The ground-state spin of Cr₈Mn₈ as a sawtooth ring of 8 triangles

Sites 1, 3, 5, 7, 9, 11, 13, 15 are Cr³⁺ (s = 3/2); sites 2, 4, 6, 8, 10, 12, 14, 16 are Mn²⁺ (s = 5/2). H = Σ J Sᵢ·Sⱼ over 24 bonds (model values, cm⁻¹):
J = 16 on 1–3, 1–15, 3–5, 5–7, 7–9, 9–11, 11–13, 13–15
J = 4 on 1–2, 1–16, 2–3, 3–4, 4–5, 5–6, 6–7, 7–8, 8–9, 9–10, 10–11, 11–12, 12–13, 13–14, 14–15, 15–16
Without diagonalizing, which total spin from 0 to 32 has the least energy E(S)? M is the total Sᶻ.

Bounds are rounded outwards (lower ones down, upper ones up). Differences and the percentage come from the printed bounds.

Lieb–Mattis fails on the loop 1–2–3–1, with its 3 antiferromagnetic bonds. A best collinear state turns 3, 7, 11, 15 down and frustrates 1–2, 1–16, 4–5, 5–6, 8–9, 9–10, 12–13, 13–14, for an energy −528 + 2×120 = −288 and |M| = 20. Others tie with it at |M| = 0, 5, 10 and 15.

S(A) sums the spins on the sites A, and a ⊗ b → c gives the sizes of two spins and of their sum. In a coupled state Sᵢ acts as gᵢS(A) (projection theorem), with g = 1 at first. Joining A to B adds the energy K times the product S(A)·S(B), where K = Σ J gᵢgⱼ over the bonds between them:
  Align S(1,13) to 3: g = 1/2.
  Align S(2,4,6,12) to 10: g = 1/4.
  Align S(7,11) to 3: g = 1/2.
  Align S(8,10,14,16) to 10: g = 1/4.
  S(7,11) with S₉, 3 ⊗ 3/2 → 3/2: product (3.75 − 12 − 3.75)/2 = −6, K = 2×16×(1/2) = 16, energy −96; g scales by (12 − 6)/3.75 = 8/5 and −3/5.
  S₃ with S(7,9,11), 3/2 ⊗ 3/2 → 3: product (12 − 3.75 − 3.75)/2 = 2.25, K = 0, energy 0; g scales by 1/2 and 1/2.
  S(1,13) with S₁₅, 3 ⊗ 3/2 → 3/2: product (3.75 − 12 − 3.75)/2 = −6, K = 2×16×(1/2) = 16, energy −96; g scales by (12 − 6)/3.75 = 8/5 and −3/5.
  S(1,13,15) with S₅, 3/2 ⊗ 3/2 → 3: product (12 − 3.75 − 3.75)/2 = 2.25, K = 0, energy 0; g scales by 1/2 and 1/2.
  S(1,5,13,15) with S(3,7,9,11), 3 ⊗ 3 → 1: product (2 − 12 − 12)/2 = −11, K = 2×16×(2/5)×(1/2) + 16×(1/2)×(1/2) + 16×(2/5)×(2/5) = 12.96, energy −142.56; g scales by 1/2 and 1/2.
  S(1,3,5,7,9,11,13,15) with S(2,4,6,12), 1 ⊗ 10 → 9: product (90 − 2 − 110)/2 = −11, K = 4×4×(1/5)×(1/4) + 4×4×(1/4)×(1/4) = 1.8, energy −19.8; g scales by (2 − 11)/90 = −1/10 and 11/10.
  S(1…7,9,11,12,13,15) with S(8,10,14,16), 9 ⊗ 10 → 19: product (380 − 90 − 110)/2 = 90, K = 4×4×(−1/50)×(1/4) + 4×4×(3/200)×(1/4) = −0.02, energy −1.8.
So min E ≤ −2×96 − 142.56 − 19.8 − 1.8 = −356.16, with S = 19. A matrix-product state certifies E(4) ≤ −387.15. Any sector with a lower bound above that is out.

Split H − 28M into solvable pieces and their symmetry images, whose minima add up to a lower bound. M′ is a piece's own M:
  6 S₁·S(3,15) is least at 3/2 ⊗ 3 → 3/2: 6×(−6) = −36 [8 images]
  2 S(1,2,3)² − 14M′ is least at spin 5/2: 2×8.75 − 14×(5/2) = −17.5 [8 images]
Bonds in several pieces get their full J: 2×6 + 4 = 16 on 1–3 (and bonds equivalent by symmetry). The pieces' fields total 2×14 = 28 on 1, 3, 5, 7, 9, 11, 13, 15; 14 on 2, 4, 6, 8, 10, 12, 14, 16. The field missing on single spins costs at most 8×14×(5/2) = 280. Subtract the squares' s(s+1) terms, 260. The sum is −8×36 − 8×17.5 − 280 − 260 = −968, so at M = S, E(S) ≥ −968 + 28S. That reaches −387.15 at S ≈ 20.74, and excludes S ≥ 21.

A moment bound minimizes ⟨H⟩ requiring only ⟨O†O⟩ ≥ 0 for spin polynomials O of a given degree (at degree 3, scalars and vectors on connected sites), and that S² acts as S(S+1) in the moments used. Optimality adds two facts about a sector's lowest state: ⟨[H, Sᵢ·Sⱼ×Sₖ]⟩ = 0, and ⟨[O, [H, O]]⟩ ≥ 0 for O = Σ c Sᵢ·Sⱼ. Certified bounds on E(S) (costs are for S = 0), with a dash where one wasn't run:
S | multiplets | degree 1 (12 moments, <0.1 s) ≥ | degree 2 (518, 2 s) ≥ | + optimality (518, 2 s) ≥ | + degree 3 (1435, 6 s) ≥ | trial ≤
0 | 1.1×10⁸ | −515.01 | −401.98 | −400.47 | −394.19 | −387.13
1 | 3.1×10⁸ | −515.01 | −401.99 | −400.49 | −394.20 | −387.09
2 | 4.9×10⁸ | −515.01 | −401.99 | −400.50 | −394.21 | −386.75
3 | 6.3×10⁸ | −515.01 | −401.97 | −400.50 | −394.21 | −386.83
4 | 7.3×10⁸ | −515.01 | −401.93 | −400.47 | −394.20 | −387.15
5 | 7.7×10⁸ | −515.01 | −401.88 | −400.43 | −394.18 | −386.49
6 | 7.7×10⁸ | −515.01 | −401.83 | −400.37 | −394.14 | −386.11
7 | 7.3×10⁸ | −515.01 | −401.74 | −400.31 | – | −386.19
8 | 6.6×10⁸ | −515.01 | −401.58 | −400.23 | – | −386.48
9 | 5.7×10⁸ | −515.01 | −401.36 | −400.11 | – | −386.87
10 | 4.7×10⁸ | −515.01 | −401.08 | −399.92 | – | −386.53
11 | 3.7×10⁸ | −515.01 | −400.76 | −399.67 | – | −386.12
12 | 2.9×10⁸ | −515.01 | −400.41 | −399.36 | – | –
13 | 2.1×10⁸ | −515.01 | −400.02 | −398.97 | – | –
14 | 1.5×10⁸ | −515.01 | −399.57 | −398.51 | – | –
15 | 9.9×10⁷ | −515.01 | −399.03 | −397.94 | – | –
16 | 6.4×10⁷ | −515.01 | −398.37 | −397.24 | – | –
17 | 3.9×10⁷ | −515.01 | −397.54 | −396.25 | – | –
18 | 2.3×10⁷ | −515.01 | −395.81 | −394.17 | – | –
19 | 1.3×10⁷ | −515.01 | −388.78 | −387.45 | – | −356.16
20 | 6,882,792 | −515.01 | −373.82 | – | – | –
The spins not listed are already excluded.

Degree 1 removes none; degree 2 removes S = 20; optimality removes none; degree 3 removes none. E(4) is enclosed to 7.05 cm⁻¹ (1.8% of 387.15). The bounds don't decide among S = 0 to 19. The trial energy for S = 0 is 0.02 cm⁻¹ above that for 4, and E(0) is enclosed to 7.06.